Ising model on the stretched diamond lattice, with J₁, J₂, J₃ and J₄

The infinite stretched diamond lattice has sites (0,0,0), (1,1,1), repeated with periods (2,2,0), (2,−2,0) and (2,0,2), with metric R² = x² + y² + 3z². Each site has a spin σ = ±1, and H = Σ J σᵢσⱼ, counting each pair once, with couplings labelled by symmetry class.

class | R² | example | pairs per site
1 | 5 | (0,0,0) to (1,1,1) | 2
2 | 8 | (0,0,0) to (2,2,0) | 2
3 | 13 | (0,0,0) to (−3,1,1) | 4
4 | 16 | (0,0,0) to (2,0,2), Δz = ±2 | 4

Bound the ground-state energy per site, E₀, for (J₁, J₂, J₃, J₄) = (−12, 7, 6, −3), (5, 4, 3, 3), (6, 6, −1, 4) and (1, −1, 1, 1).

With spatial averages C = ⟨σᵢσⱼ⟩, the energy per site is E = 2J₁C₁ + 2J₂C₂ + 4J₃C₃ + 4J₄C₄. An inequality that holds in every state of a small cluster can be averaged over all the cluster's symmetry images. That makes it a linear constraint on these moments in any configuration, periodic or not. Below, a, b, c, … are the values on a cluster's sites, in order, and brackets give the classes of their pairs. Each step adds a constraint that the last optimum violates, and minimizes E again. The steps were picked from a wider search, with the final certificate known.

For (−12, 7, 6, −3), E = −24C₁ + 14C₂ + 24C₃ − 12C₄. Term by term, E ≥ −74 at the moments (C₁, C₂, C₃, C₄) = (1, −1, −1, 1).
On the triangle a (0,0,0), b (2,2,0), c (1,1,1) [ac, bc in class 1; ab in 2], ⟨(a+b−c)²⟩ = 3 − 4C₁ + 2C₂ ≥ 1, as the sum is odd, so L₁ = 1 − 2C₁ + C₂ ≥ 0. It was −2 at the last optimum; now linear programming gives E ≥ −50 at (0, −1, −1, 1).
On the triangle a (0,0,0), b (1,1,1), c (−2,0,2) [ab in 1; bc in 3; ac in 4], (b+c−a)² ≥ 1 gives L₂ = 1 − C₁ + C₃ − C₄ ≥ 0. It was −1; now E ≥ −38 at (0, −1, −1, 0).
On (0,0,0), (2,2,0), (3,−1,1) [ab in 2; ac, bc in 3], (a+b+c)² ≥ 1 gives L₃ = 1 + C₂ + 2C₃ ≥ 0. It was −2; now E ≥ −26 at (0, −1, 0, 1).
On (2,−2,0), (0,0,0), (2,0,2) [ab in 2; ac, bc in 4], (a+b−c)² ≥ 1 gives L₄ = 1 + C₂ − 2C₄ ≥ 0. It was −2; now E ≥ −74/3 at (1/3, −1/3, −1/3, 1/3).
The certificate is E + 74/3 = (20/3)L₁ + (32/3)L₂ + (20/3)L₃ + (2/3)L₄, in which no term is negative. From above, a search of periodic cells suggests σ = −1 only where y ≡ 0, 1, 2 mod 6 (6-site cell). Per cell 4 of 12, 8 of 12, 16 of 24 and 8 of 24 pairs are antiparallel, which matches the optimum, so E₀ = −74/3.
Relative to the ordering energy (a uniformly random configuration’s energy minus this one’s), 74/3, the gap went 200%, 103%, 54%, 5.4%, 0, and dropping one constraint reopens it to 54% (L₁), 86% (L₂), 54% (L₃) or 5.4% (L₄). For general couplings the multipliers are (2J₂ + 2J₄ − 2J₁ − 2J₃)/3 on L₁, (4J₃ − 2J₁ − 4J₂ − 4J₄)/3 on L₂, (J₁ + 2J₂ + 4J₃ + 2J₄)/3 on L₃ and (J₁ + 2J₂ − 2J₃ − 4J₄)/3 on L₄. Varying J₃ alone, the proof holds for 1 ≤ J₃ ≤ 7. Below 1 the structure is beaten by σ = +1 everywhere, with moments (1, 1, 1, 1). Above 7 it is beaten by σ = −1 only where x + y − z ≡ 0, 1 mod 8 (4-site cell), with moments (1/2, 0, −1/2, 0).

For (5, 4, 3, 3), E = 10C₁ + 8C₂ + 12C₃ + 12C₄. With L₁ to L₄, E ≥ −30 at (−1, −1, 0, −1).
On (0,0,0), (1,1,1), (2,0,2) [ab, bc in 1; ac in 4], (a+b+c)² ≥ 1 gives L₅ = 1 + 2C₁ + C₄ ≥ 0. It was −2; now E ≥ −20 at (0, −1, 0, −1).
On the sites of L₄, (a+b+c)² ≥ 1 gives L₆ = 1 + C₂ + 2C₄ ≥ 0. It was −2; now E ≥ −16 at (0, 1, −1, −1).
On (0,0,0), (−3,1,1), (0,2,2) [ab, bc in 3; ac in 4], (a+b+c)² ≥ 1 gives L₇ = 1 + 2C₃ + C₄ ≥ 0. It was −2; now E ≥ −14 at (−1/3, −1/3, −1/3, −1/3).
On a (0,0,0), b (−2,2,0), c (1,1,1), d (−1,3,1), e (−2,0,2) [ac, bd in 1; ab, cd in 2; ad, bc, ce, de in 3; ae, be in 4], ⟨(a+b+c+d+e)²⟩ = 5 + 4C₁ + 4C₂ + 8C₃ + 4C₄ ≥ 1, so L₈ = 1 + C₁ + C₂ + 2C₃ + C₄ ≥ 0. It was −2/3; now E ≥ −10 at (−1/2, −1, 1/4, 0).
On a (0,0,0), b (−2,2,0), c (1,1,1), d (−2,0,2), e (0,2,2) [ac, ce in 1; ab, de in 2; bc, cd in 3; ad, ae, bd, be in 4], ⟨(a+b+c+d+e)²⟩ = 5 + 4C₁ + 4C₂ + 4C₃ + 8C₄ ≥ 1, so L₉ = 1 + C₁ + C₂ + C₃ + 2C₄ ≥ 0. It was −1/4; now E ≥ −82/9 at (−5/9, −7/9, 1/9, 1/9).
On a (0,0,0), b (−1,−1,1), c (1,1,1), d (2,0,2), e (0,2,2) [ab, ac, cd, ce in 1; bc, de in 2; bd, be in 3; ad, ae in 4], ⟨(a+b+c+d+e)²⟩ = 5 + 8C₁ + 4C₂ + 4C₃ + 4C₄ ≥ 1, so L₁₀ = 1 + 2C₁ + C₂ + C₃ + C₄ ≥ 0. It was −2/3; now E ≥ −26/3 at (−1/3, 1/3, −1/3, −1/3).
The certificate is E + 26/3 = (2/3)L₅ + 4L₈ + (10/3)L₉ + (2/3)L₁₀. Take σ = −1 only where 3x + z ≡ 0, 2, 8 mod 12 (12-site cell). Per cell 16 of 24, 8 of 24, 32 of 48 and 32 of 48 pairs are antiparallel, which matches the optimum, so E₀ = −26/3.
Relative to the ordering energy, 26/3, the gap went 246%, 131%, 85%, 62%, 15%, 5.1%, 0, and dropping one constraint reopens it to 8.8% (L₈), 15% (L₉) or 5.1% (L₁₀). Dropping just L₅ costs nothing. As C₂ = 1/3 − (4/3)L₅ − L₈ + (1/3)L₉ + (5/3)L₁₀, any configuration within ε of E₀ has 1/3 − 2ε ≤ C₂ ≤ 1/3 + (5/2)ε.

For (6, 6, −1, 4), E = 12C₁ + 12C₂ − 4C₃ + 16C₄. With L₁ to L₁₀, E ≥ −22 at (−1/2, −1, 1, 0).
On the sites of L₁, (a+b+c)² ≥ 1 gives L₁₁ = 1 + 2C₁ + C₂ ≥ 0. It was −1; now E ≥ −52/3 at (−1/3, −1/3, 1, −1/3).
On the sites of L₇, (a−b+c)² ≥ 1 gives L₁₂ = 1 − 2C₃ + C₄ ≥ 0. It was −4/3; now E ≥ −44/3 at (−1/3, −1/3, 1/3, −1/3).
On a (0,0,0), b (2,2,0), c (1,1,1), d (2,0,2), e (0,2,2) [ac, bc, cd, ce in 1; ab, de in 2; ad, ae, bd, be in 4], ⟨(a+b+c+d+e)²⟩ = 5 + 8C₁ + 4C₂ + 8C₄ ≥ 1, so L₁₃ = 1 + 2C₁ + C₂ + 2C₄ ≥ 0. It was −2/3; now E ≥ −14 at (0, −1, 1/2, 0).
On the sites of L₃, (a+b−c)² ≥ 1 gives L₁₄ = 1 + C₂ − 2C₃ ≥ 0. It was −1; now E ≥ −12 at (0, −1, 0, 0).
The certificate is E + 12 = 2L₁ + 8L₁₃ + 2L₁₄. Take σ = −1 only where y ≡ 0, 1 mod 4 (4-site cell). Per cell 4 of 8, 8 of 8, 8 of 16 and 8 of 16 pairs are antiparallel, which matches the optimum, so E₀ = −12.
Relative to the ordering energy, 12, the gap went 83%, 44%, 22%, 17%, 0, and dropping one constraint reopens it to 22% (L₁₃) or 17% (L₁₄). Dropping just L₁ costs nothing. The simpler choice of σ = −1 only where x ≡ 0 mod 2 (2-site cell) has moments (−1, 1, −1, 1), so the certificate's nonzero terms are L₁ = 4, L₁₃ = 2 and L₁₄ = 4, and it lies 2·4 + 8·2 + 2·4 = 32 above the lower bound.

For (1, −1, 1, 1), E = 2C₁ − 2C₂ + 4C₃ + 4C₄. With L₁ to L₁₄, E ≥ −6 at (0, 1, 0, −1).
The certificate is E + 6 = L₅ + 2L₇ + 2(1 − C₂) + (1 + C₄). Take σ = −1 only where z ≡ 0, 3 mod 4 (4-site cell). Per cell 4 of 8, 0 of 8, 8 of 16 and 16 of 16 pairs are antiparallel, which matches the optimum, so E₀ = −6.
Relative to the ordering energy, 6, dropping one constraint reopens the gap to 33% (L₇). Dropping just L₅ costs nothing. For general couplings the multipliers are J₁ on L₅, 2J₃ on L₇, −2J₂ on (1 − C₂) and 4J₄ − J₁ − 2J₃ on (1 + C₄). Varying J₂ alone, the proof holds for J₂ ≤ 0.

The searches whose results were kept took 0.6 s.